A band-filling lower bound for the Hubbard model on the square-hexagon-dodecagon lattice at n = 5/6

Spin-½ electrons move on an infinite two-dimensional lattice with sites A, B, C, D, E, F, G, L, M, O, Q and R in each cell. Each cell's bonds, with the far end's cell offset in brackets, are of three types:
  α: A–B, C–D, E–F, G–L, M–O, Q–R
  β: A–R, B–C, D–E, F–G, L–M, O–Q
  γ: A–F(1,0), R–G(1,0), B–M(0,1), C–L(0,1), O–E(1,−1), Q–D(1,−1)
Each site has three bonds.

  H = −Σ_bonds t T_ij + Σ_sites U d_i,

with T_ij = Σ_σ (c†_iσ c_jσ + h.c.), n_i = n_i↑ + n_i↓ and d_i = n_i↑ n_i↓. Here t = 1 and U = 6. There are n = 5/6 electrons per site, or 10 per cell, and e is the ground-state energy per site. How well does Pauli's principle for the Hubbard operators bound e?

Bounds are rounded outwards (lower ones down, upper ones up). Gaps and percentages come from the printed numbers.

All sites are equivalent, so a ground state averaged over lattice symmetries and spin rotations has ⟨n_iσ⟩ = 5/12. Split c_σ into ξ_σ = c_σ(1 − n_−σ) and η_σ = c_σ n_−σ. Their mean anticommutators are 7/12 and 5/12, with no cross term. On a site Σ_σ η†η = 2d and ξ†η = 0, so for any μ and λ, H − μN is a quadratic form in (ξ, η). Each level ε of the hopping matrix gives it the block [[ε − μ, ε − λ], [ε − λ, ε − μ + 3]]. Since 0 ≤ A†A ≤ {A, A†} for any sum A of these operators, the matching block of occupations lies between 0 and diag(7/12, 5/12). Its least energy f is the sum of the negative eigenvalues of that diagonal matrix times the form's block. They solve E² − τE + D = 0, with τ the product's trace and D its determinant. With both spins,
  e ≥ (5/6)μ + 2 avg f(ε),
where avg is the mean over the levels.

At wave vector k the levels solve ε¹² − 18ε¹⁰ + 111ε⁸ − (280 + 12 cos k₁ + 12 cos k₂ + 12 cos(k₁ − k₂))ε⁶ + (267 + 60 cos k₁ + 60 cos k₂ + 60 cos(k₁ − k₂))ε⁴ − (102 + 60 cos k₁ + 60 cos k₂ + 8 cos(k₁ + k₂) + 60 cos(k₁ − k₂) + 8 cos(2k₁ − k₂) + 8 cos(k₁ − 2k₂))ε² + 15 + 16 cos k₁ + 16 cos k₂ + 2 cos 2k₁ + 4 cos(k₁ + k₂) + 16 cos(k₁ − k₂) + 2 cos 2k₂ + 4 cos(2k₁ − k₂) + 4 cos(k₁ − 2k₂) + 2 cos(2k₁ − 2k₂) = 0. Let w sum the products of t over the walks of j steps from A to each site. By j:
    1: 1 on B, R, F(1,0). Σw² = 3.
    2: 3 on A; 2 on G(1,0); 1 on C, Q, M(0,1), E(1,0). Σw² = 17.
    3: 6 on R, F(1,0); 5 on B; 2 on L(0,1), O(0,1), L(1,0); 1 on D, O, D(1,−1), D(1,0). Σw² = 113.
    4: 17 on A; 14 on G(1,0); 9 on M(0,1), E(1,0); 8 on C, Q; 3 on Q(0,1), C(1,−1); 2 on G(0,1), E(1,−1), M(1,0); 1 on Q(−1,1), E, M, C(1,0). Σw² = 809.
    5: 40 on F(1,0); 39 on R; 34 on B; 21 on O(0,1); 19 on L(0,1), L(1,0); 13 on D(1,−1), D(1,0); 11 on O; 10 on D; 5 on B(1,−1); 3 on R(−1,1), R(0,1); 2 on O(−1,1), F(0,1), F(1,−1), O(1,0); 1 on B(0,−1), F, L, B(1,0), L(1,1). Σw² = 6063.
    6: 113 on A; 98 on G(1,0); 74 on M(0,1), E(1,0); 63 on C, Q; 37 on Q(0,1), C(1,−1); 26 on E(1,−1), M(1,0); 24 on G(0,1); 15 on Q(−1,1), C(1,0); 13 on E, M; 5 on A(−1,1), A(1,−1); 4 on G(1,1); 3 on A(0,−1), A(0,1); 2 on 8 sites; 1 on A(−1,0), A(1,0). Σw² = 46835.
The moment M_j = avg ε^j is (−1)^j w at the start, and M_2j = Σw². So M_2 = 3, M_4 = 17, M_6 = 113 and M_8 = 809, and odd ones vanish.

A site's |t| add up to 3, so x = ε/3 lies in [−1, 1], and any polynomial p(x) ≤ f there gives a bound. It suffices that p ≤ 0, p ≤ τ and p² − τp + D ≥ 0, which exact root isolation confirms. The mean of x^j is M_j/3^j.
  μ = 0.4, λ = −0.6: τ = ε + 0.85, D = (35/144)ε − 49/144, p = −1.117x² + 1.228x − 0.338, and 1/3 + 2(−0.338 − 1.117 × 1/3) gives e ≥ −1.0874.
  μ = 0.3, λ = −0.6: τ = ε + 0.95, D = (7/24)ε − 0.284375, p = 0.482x⁴ + 0.116x³ − 1.497x² + 1.14x − 0.242, and 0.25 + 2(−0.242 − 1.497 × 1/3 + 0.482 × 17/81) gives e ≥ −1.0297.
  μ = 0.3, λ = −0.6: τ = ε + 0.95, D = (7/24)ε − 0.284375, p = −0.276x⁶ − 0.052x⁵ + 0.828x⁴ + 0.184x³ − 1.571x² + 1.124x − 0.24, and 0.25 + 2(−0.24 − 1.571 × 1/3 + 0.828 × 17/81 − 0.276 × 113/729) gives e ≥ −1.0154.
For the last, with each entry rounded from its exact value:
ε | τ | D | roots | f | p
−3 | −2.050 | −1.159 | −2.512, 0.462 | −2.512 | −2.515
−2.25 | −1.300 | −0.941 | −1.818, 0.518 | −1.818 | −1.819
−1.5 | −0.550 | −0.722 | −1.168, 0.618 | −1.168 | −1.169
−0.75 | 0.200 | −0.503 | −0.616, 0.816 | −0.616 | −0.619
0 | 0.950 | −0.284 | −0.239, 1.189 | −0.239 | −0.240
0.75 | 1.700 | −0.066 | −0.038, 1.738 | −0.038 | −0.051
1.5 | 2.450 | 0.153 | 0.064, 2.386 | 0 | −0.002
2.25 | 3.200 | 0.372 | 0.121, 3.079 | 0 | −0.003
3 | 3.950 | 0.591 | 0.156, 3.794 | 0 | −0.003

Upper bounds come from trial states. Uncorrelated sites, filled at random so as to minimize just the on-site terms, have energy 0. A Hartree–Fock state (local spins up to 0.41, hardly any net spin, densities that differ by up to 0.37 on equivalent sites) gives e ≤ −0.6128. Separate strips holding 17/18 of the bonds, in matrix-product states of bond dimension 120, give e ≤ −0.7275. A gap is the distance from a lower bound to −0.7275, relative to the energy 0.7275 gained over the uncorrelated sites.

Higher degrees use longer walks:
highest degree allowed | μ | λ | lower bound | gap | seconds
2 | 0.4 | −0.6 | −1.0874 | 49% | 0.1
4 | 0.3 | −0.6 | −1.0297 | 42% | 0.1
6 | 0.3 | −0.6 | −1.0154 | 40% | 0.2
8 | 0.32 | −0.66 | −1.0115 | 39% | 0.2
12 | 0.35 | −0.67 | −1.0079 | 39% | 0.3
16 | 0.32 | −0.67 | −1.0075 | 38% | 0.4
24 | 0.29 | −0.66 | −1.0069 | 38% | 0.7

Bounding the two parts of H separately gives −1.4390 for the free band (at degree 24) and 0 for the on-site term, a gap of 98%. The table's last row closes 61% of that. With λ = μ, so that no multiple of ξ†η = 0 is added to H − μ Σ c†c, degree 24 gives −1.2016 in place of −1.0069.

Anderson's bound instead spreads one cell of H − μN over equivalent terms of an operator h on the sites A00 B00 C00 L01 M01 O01, numbered from 1, and takes its lowest level over all particle numbers. Sites are named by position, so B10 is site B of cell (1,0). The best weights, at μ = 1.12, round to
  h = −6(T_12 + T_56)/2 − 6(T_23 + T_45)/2 − 4.2 T_25 − 1.8 T_34 + 14.14(d_1 + d_6)/2 + 43.18(d_2 + d_5)/2 + 14.68(d_3 + d_4)/2 − 1.74(n_1 + n_6)/2 − 7.97(n_2 + n_5)/2 − 3.73(n_3 + n_4)/2.
With 0, 1, 2, … electrons the lowest levels are about 0.00, −10.45, −17.90, −20.45, −22.39, −22.840, −22.67, −17.86, −11.89, −4.36, 4.09, 22.20, 45.12. The proved minimum gives e ≥ [−22.8400 + 1.12 × 10]/12 = −0.9700.
Below, U varies, and new upper bounds are from mean-field states.
U | separate parts | degree 24 | cluster | upper bound
1.5 | −1.4390 | −1.2483 | −1.3867 | −1.1704
3 | −1.4390 | −1.1361 | −1.2080 | −0.9100
6 | −1.4390 | −1.0069 | −0.9700 | −0.7275
12 | −1.4390 | −0.8925 | −0.7568 | −0.4714
24 | −1.4390 | −0.8142 | −0.6238 | −0.4206
The cluster beats the degree-24 bound at U = 6, 12 and 24.

Result: −0.9700 ≤ e ≤ −0.7275, a gap of 33%. The lower bound comes from the cluster, as worked above. The best mean-field energy found, −0.6128, is too high by 0.1147 to 0.3572.